Lehmann's bounds on three ¹Σg⁺ levels of LiHe₂⁵⁺ (line, R = 0.6 bohr)

Two electrons move in the continuum around fixed nuclei: He(1), Li and He(2) lie on a line in that order, with spacing R, where R = 0.6. In atomic units Ĥ = h₁ + h₂ + 1/r₁₂, with h = −∇²/2 − 2/r_He(1) − 3/r_Li − 2/r_He(2). Energies omit the nuclear repulsion, 2·6/0.6 + 4/1.2 ≈ 23.333. The point group is D∞h, of whose rotations about the z axis only multiples of 45° are used to sort the states. In the sector ¹Σg⁺ (totally symmetric), the levels are E₀ ≤ E₁ ≤ …, with each multiplet counted once. Enclose the lowest few together.

Energy bounds are rounded outwards (lower ones and ρ down, upper ones up), and certified gaps are rounded up. Heights above E₀ and their percentages come from the printed bounds.

The states of h below −1.21 are counted by the eigenvalues above 1 of its Birman–Schwinger kernel. Expanding that in 1950 Sturmians, with a bound on the rest, shows that eigenvalue number 31 is at most 0.94, so there are only 30: 6×σg + 4×σu + 4×πu + 2×πg + 2×δg + δu + φu. Gaussian orbitals |i⟩ approximate those, and 3×σg + πg + 2×πu + δg + 2×σu more allow for correlation. Bounds on their residuals prove h ≥ Σ eᵢ|i⟩⟨i| − 1.21(1 − P), where P projects on all 43. These are the main ones used below, with their radius about the centre of charge, their mean inverse distance from each kind of centre (which shows where they sit) and their e:

orbital | √⟨r²⟩ | ⟨1/r_He(1)⟩ | ⟨1/r_Li⟩ | e
1σg | 0.502 | 1.72 | 3.22 | −11.019
1σu | 0.825 | 1.89 | 1.51 | −6.770
2σg | 1.22 | 1.14 | 1.51 | −4.420
3σg | 1.4 | 1.01 | 0.89 | −3.178
4σg | 2.5 | 0.55 | 0.68 | −2.162
5σg | 2.9 | 0.52 | 0.47 | −1.701
6σg | 4.3 | 0.33 | 0.39 | −1.283

Without repulsion a configuration has its bare energy, the sum of its e. A state with an electron outside P is only known to lie above −11.019 − 1.21 = −12.229, a ceiling on every bound from these orbitals. Bazley's projection restores part of the repulsion: by Cauchy–Schwarz, 1/r₁₂ is at least the operator that is (Q r₁₂ Q)⁻¹ on a set Q of configurations and 0 elsewhere, so that replacement lowers every level.

Alone in Q, a configuration is lifted by 1/⟨r₁₂⟩, which is less than its true ⟨1/r₁₂⟩, while the others stay at their bare energies. The lowest few are:

sector | configuration | bare | ⟨r₁₂⟩ | bare + 1/⟨r₁₂⟩ | ⟨1/r₁₂⟩
¹Σg⁺ | (1σg)² | −11.019 − 11.019 = −22.038 | 0.6414 | −20.48 | 2.08
¹Σg⁺ | 1σg 2σg | −11.019 − 4.420 = −15.439 | 1.184 | −14.59 | 1.31
¹Σg⁺ | 1σg 3σg | −11.019 − 3.178 = −14.197 | 1.398 | −13.48 | 0.911
¹Σg⁺ | (1σu)² | −6.770 − 6.770 = −13.540 | 1.046 | −12.58 | 1.37
¹Σg⁺ | 1σg 4σg | −11.019 − 2.162 = −13.181 | 2.401 | −12.76 | 0.604
¹Σg⁺ | 1σg 5σg | −11.019 − 1.701 = −12.720 | 2.800 | −12.36 | 0.476
¹Σg⁺ | 1σg 6σg | −11.019 − 1.283 = −12.302 | 4.050 | −12.06 | 0.357

That projection supplies a ρ ≤ Eₙ. Take the lowest n Ritz functions ψ of K correlated Gaussians, with upper bounds λ and residuals r = (Ĥ − λ)ψ. If their matrix of (Ĥ − x)(Ĥ − ρ) has k negative eigenvalues, then at least k levels lie between x and ρ, so Eₙ₋ₖ > x. That is Lehmann's bound. Even with half its kinetic energy, h is certified to stay above −16. So with T the electrons' kinetic energy and any s > 0, Ĥ + c ≥ (T + s)/2 for c = 32 + s/2. Dividing the product by Ĥ + c gives a weighted bound, in which (ρ + c)μ takes the place of ‖r‖² when x is near λ, for a certified μ ≥ 2⟨r|(T + s)⁻¹|r⟩. For comparison, "one by one" estimates the gap from applying that to single functions from the top down, each taking as its ρ the better of the result for the level above and Bazley's bound on it.

¹Σg⁺ has 9·10/2 (σg⊗σg) + 6·7/2 (σu⊗σu) + 6·7/2 (πu⊗πu) + 3·4/2 (πg⊗πg) + 3·4/2 (δg⊗δg) + 1·2/2 (δu⊗δu) + 1·2/2 (φu⊗φu) = 101 configurations. With Q made from the lowest orbitals:

orbitals | size of Q | E₀ ≥ | E₁ ≥ | E₂ ≥ | E₃ ≥
1 | 1 | −20.479 | −15.439 | −14.197 | −13.540
2 | 2 | −20.448 | −15.439 | −14.197 | −13.181
4 | 3 | −20.434 | −15.439 | −14.197 | −13.181
5 | 5 | −20.368 | −14.513 | −14.197 | −13.181
8 | 9 | −20.367 | −14.510 | −13.464 | −13.181
13 | 14 | −20.356 | −14.506 | −13.463 | −13.181
18 | 29 | −20.342 | −14.467 | −13.439 | −12.728
30 | 49 | −20.332 | −14.454 | −13.439 | −12.709
37 | 67 | −20.308 | −14.441 | −13.418 | −12.704
43 | 101 | −20.188 | −14.326 | −13.390 | −12.650

Take n = 3, ρ = −12.65, s = 10 and c = 37. In brackets is each Ritz value's gap to its weighted lower bound, with both rounded outwards:

K | λ₀ | λ₁ | λ₂ | seconds
12 | −19.993 (2.934) | −14.137 (6.395) | −13.159 (4.325) | 0.6
24 | −20.058 (0.138) | −14.237 (2.213) | −13.320 (1.634) | 1.3
48 | −20.073 (0.025) | −14.261 (0.150) | −13.368 (0.453) | 2.9
96 | −20.0757 (0.0033) | −14.265 (0.018) | −13.374 (0.050) | 10
192 | −20.07611 (0.00032) | −14.2654 (0.0020) | −13.3748 (0.0081) | 35
384 | −20.076145 (0.000036) | −14.26553 (0.00025) | −13.37497 (0.00101) | 130

At K = 384, the certified gaps compare with the estimates from the matrix's diagonal alone:

level | ‖r‖²/(ρ − λ) | unweighted gap | μ(ρ + c)/(ρ − λ) | weighted gap | one by one
E₀ | 0.748/7.426145 ≈ 0.10 | 0.11 | 1.06×10⁻⁵·24.35/7.426145 ≈ 3.5×10⁻⁵ | 0.000036 | 4.1×10⁻⁵
E₁ | 0.765/1.61553 ≈ 0.47 | 0.48 | 1.54×10⁻⁵·24.35/1.61553 ≈ 0.00023 | 0.00025 | 0.00041
E₂ | 0.735/0.72497 ≈ 1.0 | 1.1 | 2.97×10⁻⁵·24.35/0.72497 ≈ 0.0010 | 0.00101 | 0.0010

level | leading configurations (uncertified) | best enclosure | height above E₀
E₀ | (1σg)² 98% | [−20.076181, −20.076145] | —
E₁ | 1σg 2σg 93% | [−14.26578, −14.26553] | [5.810365, 5.810651] (±0.0025%)
E₂ | 1σg 3σg 93% | [−13.37598, −13.37497] | [6.700165, 6.701211] (±0.0078%)